Sum-rule bounds on the π polarizability of vinylene carbonate

Vinylene carbonate, C₃H₂O₃, is the planar ring O–C(O)–O–CH–CH, numbered 1 to 5 in that order, with O6 on C2. The ring atoms lie on a circle in the yz plane, with z pointing from its centre to C2 and numbers increasing from +z towards +y, and outside bonds are radial. Its bonds, and their symmetric copies, are O1–C2 = 1.37, O3–C4 = 1.36, C4–C5 = 1.35, C2–O6 = 1.19 and C–H = 1.09 Å. Ĥ is the Coulomb Hamiltonian of 8 π electrons (36 more are frozen) in 6 orbitals: π₁² π₂² π₃² π₄² of Hartree–Fock (RHF) in cc-pVDZ, and the 2 virtual π combinations closest to the STO-3G space. Its rounded integrals define a finite-basis problem, not the continuum one. Energies are in Eh, with totals counted from E(RHF) = −339.356 Eh. The Fock levels are π₁ −0.727 (28% each on O1 and O3), π₂ −0.592 (46% each on O1 and O3), π₃ −0.533 (57% on O6), π₄ −0.362 (33% each on C4 and C5), π₅ 0.250 (46% each on C4 and C5) and π₆ 0.259 (60% on C2). Percentages are uncertified weights of orbitals on atoms and, below, of vectors in excitations i → a of the RHF determinant (only the largest are listed).

ψ is the lowest of 57 ¹A₁ states (in C₂v). An excited state n, at ω above it, has strength s = |⟨n|Z|ψ⟩|², where Z sums the electrons' coordinates. Bound α_zz = 2Σs/ω, and likewise α_yy, in atomic units, from the sums m_k = Σsωᵏ, which are expectation values in ψ, and a sharp floor under ω. Bounds are rounded outwards. Widths are taken from the printed bounds; other table entries, intermediate steps and diagnostics use unrounded values.

Z takes ψ into 56 excited ¹A₁ states, as 35% π₃ → π₆, 35% π₄ → π₆ and 22% π₂ → π₅. The lowest (87% π₄ → π₆) has ω ≥ Δ = 0.395. Both ψ and Δ come from an untimed diagonalization, and are then verified. The sums are m₀ = 2.93730, m₁ = 1.37921, m₂ = 0.669874 and m₃ = 0.341765. Putting every ω at Δ gives Unsöld's α_zz ≤ 2m₀/Δ = 5.8746/0.395 ≈ 14.9. The mean is a₁ = m₁/m₀ = 0.46955, so by convexity α_zz ≥ 5.8746/0.46955 ≈ 12.51. With the variance b₁² = m₂/m₀ − a₁² ≈ 0.00758, the worst case is a 2×2 matrix with elements a₁, b₁ and a* that has one level at Δ. That needs a* = 0.395 + 0.00758/(0.46955 − 0.395) ≈ 0.4967, so α_zz ≤ 5.8746/(0.46955 − 0.00758/0.4967) ≈ 12.94. From m₃ the true element is a₂ ≈ 0.7530, and 5.8746/(0.46955 − 0.00758/0.7530) ≈ 12.785 is a lower bound again. In general the sums through m_2k fix k Lanczos steps, and α_zz = 2m₀/(a₁ − b₁²/(a₂ − b₂²/…)). As the derivatives of 1/ω alternate in sign, this is too low when cut off after a_k (Gauss), and too high when closed by the a* that puts a pole at Δ (Radau):
k | a_k | b_k | a* | α_zz ≥ | ≤ | width/middle
1 | 0.4695 | 0.08707 | 0.4967 | 12.51 | 12.94 | 3.4%
2 | 0.7530 | 0.3799 | 0.9580 | 12.785 | 12.856 | 0.55%
3 | 1.118 | 0.3785 | 1.291 | 12.8434 | 12.8515 | 0.063%
4 | 1.466 | 0.3158 | 0.9629 | 12.8503 | 12.8510 | 0.0054%

The 4 steps take 0.4 ms. At k = 2, Gauss puts the rounded strengths 2.720 at 0.445 and 0.217 at 0.778, and Radau 1.421 at 0.395, 1.503 at 0.533 and 0.014 at 1.253. The uncertified spectrum's main lines are 1.36 at 0.395 (87% π₄ → π₆), 1.21 at 0.516 (74% π₃ → π₆) and 0.328 at 0.561 (80% π₂ → π₅). Radau's pole at Δ gives 56% of its bound, and the real level 54% of α_zz. The upper side has 6.9% of the unrounded slack. The oscillator strengths sum to 2m₁ = 2.76, against 8 active electrons.

Y takes ψ into 48 excited ¹B₂ states, as 66% π₄ → π₅, 23% π₂ → π₆ and 5.9% π₃ → π₅. The lowest (74% π₄ → π₅) has ω ≥ Δ = 0.410. Here m₀ = 2.699, so α_yy ≤ 5.399/0.410 ≈ 13.2, and then:
k | a_k | b_k | a* | α_yy ≥ | ≤ | width/middle
1 | 0.5058 | 0.08274 | 0.4814 | 10.67 | 10.99 | 3.0%
2 | 0.6870 | 0.3562 | 1.027 | 10.887 | 10.936 | 0.45%
3 | 1.285 | 0.4071 | 1.055 | 10.9243 | 10.9305 | 0.057%

By each table's last row, the difference α_zz − α_yy lies in [1.9198, 1.9267], and its sign is settled at k = 1. At a frequency ν < 0.395, 2/ω becomes 1/(ω − ν) + 1/(ω + ν). At k = 4, the ν² coefficient of α_zz lies in [65.702, 65.759], and α_zz(ν) in:
ν | k = 1 | k = 2 | k = 4
0.12 | [13.38, 14.01] | [13.75, 13.89] | [13.8780, 13.8799]
0.24 | [16.9, 18.9] | [17.86, 18.51] | [18.441, 18.461]
0.36 | [30.3, 57.9] | [36.1, 52.9] | [50.0, 52.1]